Building the Kantorovich potential of three dipoles on 6 sites of a triangular lattice

A finite lattice model has three dipoles, at most one per site. Along two unit vectors at 60°, the sites are A (2,0), B (4,0), C (3,1), D (1,2), E (2,2), F (0,3):

   A   B
      C
   D E
  F

The dipolar pair energy 400/r³ is rounded to w = 400, 77, 50, 22, 9 at squared distances r² = 1, 3, 4, 7, 13. The mean occupations are ρ = A 0.9, B 0.2, C 0.3, D 0.4, E 0.3, F 0.9. A plan is a mixture of configurations (lists of occupied sites) with these means, and V is the least mean repulsion of any plan. No quantum state with these occupations has less.

The pair energies are
   B   C  D   E   F
A 50  77 77  50  22
B    400 22  50   9
C        77 400  22
D           400 400
E                77

Given any potential u on the sites, call a configuration's repulsion minus its sum of u its net energy. If c is the lowest of the 20 net energies, averaging gives V ≥ c + Σ u_i ρ_i. Start from the Fermi–Amaldi potential, 2/3 of Σ_{j≠i} w_ij ρ_j, rounded: u = A 66, B 131, C 213, D 385, E 270, F 141. The lowest are ABD, ACD, with c = 149 − 66 − 131 − 385 = −433, so V ≥ −433 + 511.4 = 78.4.

If every lowest configuration has at most k dipoles in a set S, but ρ(S) > k, raising u on S by δ gains δ(ρ(S) − k), until a fuller configuration ties. Each step scans many sets for an S with a large gain. It lists the configurations that are lowest, then one that ties with them soonest and its present net energy.
1. S = AF has ρ = 1.8 but gets 1 from ABD, ACD. AEF has 2 there, at 149 − 66 − 270 − 141 = −328, so δ = 105. Now u = (171, 131, 213, 385, 270, 246), c = −538, V ≥ 162.4.
2. S = DF has ρ = 1.3 but gets 1 from ABD, ACD, AEF. CDF has 2 there, at 499 − 213 − 385 − 246 = −345, so δ = 193. Now u = (171, 131, 213, 578, 270, 439), c = −731, V ≥ 220.3.
3. S = ABCF has ρ = 2.3 but gets 2 from ABD, ACD, AEF, CDF. ACF has 3 there, at 121 − 171 − 213 − 439 = −702, so δ = 29. Now u = (200, 160, 242, 578, 270, 468), c = −789, V ≥ 229.
4. S = ADF has ρ = 2.2 but gets 2 from ABD, ACD, ACF, AEF, CDF. ADF has 3 there, at 499 − 200 − 578 − 468 = −747, so δ = 42. Now u = (242, 160, 242, 620, 270, 510), c = −873, V ≥ 237.4.
5. S = BF has ρ = 1.1 but gets at most 1 from ABD, ACD, ACF, ADF, AEF, CDF. BDF has 2 there, at 431 − 160 − 620 − 510 = −859, so δ = 14. Now u = (242, 174, 242, 620, 270, 524), c = −887, V ≥ 238.8.

The lowest configurations can now be mixed into ρ, and such a plan attains the bound:
probability | configuration | repulsion | sum of u
0.3 | ACF | 77 + 22 + 22 = 121 | 1008
0.3 | AEF | 50 + 22 + 77 = 149 | 1036
0.2 | ADF | 77 + 22 + 400 = 499 | 1386
0.1 | ABD | 50 + 77 + 22 = 149 | 1036
0.1 | BDF | 22 + 9 + 400 = 431 | 1318
Hence V = 0.3·121 + 0.3·149 + 0.2·499 + 0.1·149 + 0.1·431 = 238.8, which is 144.38 below the mean field, Σ_{i<j} w_ij ρ_i ρ_j = 383.18. Relative to that 144.38, the gap was 111% initially, 53% after step 1, 6.8% after step 3 and 0.97% after step 4.